Exact dimer ground states of a spin-(2, 2, ½) chain with one dimer and a lone spin per cell

Each cell n ∈ ℤ has spins aₙ, bₙ and cₙ of lengths 2, 2 and ½ (ħ = 1), in that order. With Tₙ = aₙ + bₙ,

H = D + λV, D = Σₙ 0.5 Tₙ², V = Σₙ [bₙ·Tₙ₊₁ + 2 cₙ·Tₙ₊₁].

Singlets on these dimers have energy 0. Bracket the range −λ₋ ≤ λ ≤ λ₊ in which no state is lower.

Bounds are rounded outwards (lower ones down, upper ones up), but values after ≈ are rounded to the nearest. Percentages come from the printed bounds.

If C is a spin, or a sum of spins, outside a dimer of total spin T, and has length at most ℓ, then −r T²/2 ≤ C·T ≤ ℓ T²/2, with r = 1 for ℓ = ½ and ℓ + 1 otherwise, the triplet being the worst case. H ≥ 0 as long as each dimer's term in D pays for its terms in λV.

For λ > 0, the terms of V, grouped by dimer, obey (bₙ₋₁ + cₙ₋₁)·Tₙ + cₙ₋₁·Tₙ ≥ −(7/2 + 1) Tₙ²/2, so λ₊ ≥ 2/9. H is also the sum of the translates of

0.5 T₂² + λ[b₁·T₂ + 2 c₁·T₂],

which on b₁…b₂ first turns negative at |λ| = 0.3551 for total spin ½, 0.2324 for 3/2, 0.7071 for 5/2 and 1.1708 for 7/2 (and no sooner for any other), so λ₊ ≥ 0.232.

Any state with ⟨λV⟩ < 0 wins once |λ| > ⟨D⟩/|⟨V⟩|. Trial states that gained little or nothing are left out. As a product state that repeats every two cells, couple c₁ + b₂ (spin 5/2) with a₂ to total spin ½, pointing down, so that ⟨c₁·a₂⟩ = −7/5, ⟨a₂·b₂⟩ = −28/5, ⟨cᶻ₁⟩ = −7/30, ⟨bᶻ₂⟩ = −14/15 and ⟨aᶻ₂⟩ = 2/3; likewise c₂ + b₃ with a₃, pointing up. Per cell this has ⟨D⟩ = 2/5 and ⟨V⟩ = −236/225, so λ₊ ≤ 45/118 ≈ 0.3814. The best state of a finite run, with singlets and unpolarized lone spins elsewhere, gives λ₊ ≤ 0.3324 on a₁…b₂ (total spin ½) and 0.2921 on c₁…b₃ (0). Matrix-product states of bond dimension χ give λ₊ ≤ 0.7978/2.8686 ≤ 0.2782 (χ = 8), 0.7216/2.6703 ≤ 0.2703 (χ = 16) and 0.6985/2.5959 ≤ 0.2691 (χ = 32). Sharing each term among its copies in a cluster, equally or optimally, gives these lower bounds on λ₊:

best cluster tried of each length | equal shares | optimized | short of 0.2691 by | time
b₁…b₂ | 0.232 | 0.232 | 14% | 0.04 s
b₁…c₂ | 0.232 | 0.232 | 14% | 0.05 s
b₁…a₃ | 0.232 | 0.232 | 14% | 0.1 s
b₁…b₃ | 0.232 | 0.254 | 5.6% | 4 s

So 0.254 ≤ λ₊ ≤ 0.2691. The lower bound comes from the row b₁…b₃, and the upper from the state with χ = 32, by separate certificates that are not printed.

For λ < 0, the terms of −V, grouped by dimer, obey −(bₙ₋₁ + cₙ₋₁)·Tₙ − cₙ₋₁·Tₙ ≥ −(5/2 + 1/2) Tₙ²/2, so λ₋ ≥ 1/3.

As a product state that repeats every cell, point a₁, b₁, c₁ up. Per cell this has ⟨D⟩ = 10 and ⟨V⟩ = 12, so λ₋ ≤ 5/6 ≈ 0.8333. Finite runs give λ₋ ≤ 0.4810 on a₁…b₂ (total spin 3/2) and 0.4450 on c₁…b₃ (2). Matrix-product states give λ₋ ≤ 1.2642/2.8926 ≤ 0.4371 (χ = 4), 0.8537/2.1566 ≤ 0.3959 (χ = 8), 0.5847/1.5156 ≤ 0.3858 (χ = 16) and 0.5579/1.4579 ≤ 0.3827 (χ = 32). Clusters give these lower bounds on λ₋:

best cluster tried of each length | equal shares | optimized | short of 0.3827 by | time
b₁…b₂ | 0.333 | 0.333 | 13% | 0.05 s
b₁…c₂ | 0.333 | 0.333 | 13% | 0.05 s
c₁…b₃ | 0.281 | 0.346 | 9.6% | 0.2 s
b₁…b₃ | 0.333 | 0.353 | 7.8% | 4 s

So 0.353 ≤ λ₋ ≤ 0.3827. The lower bound comes from the row b₁…b₃, and the upper from the state with χ = 32, by separate certificates that are not printed.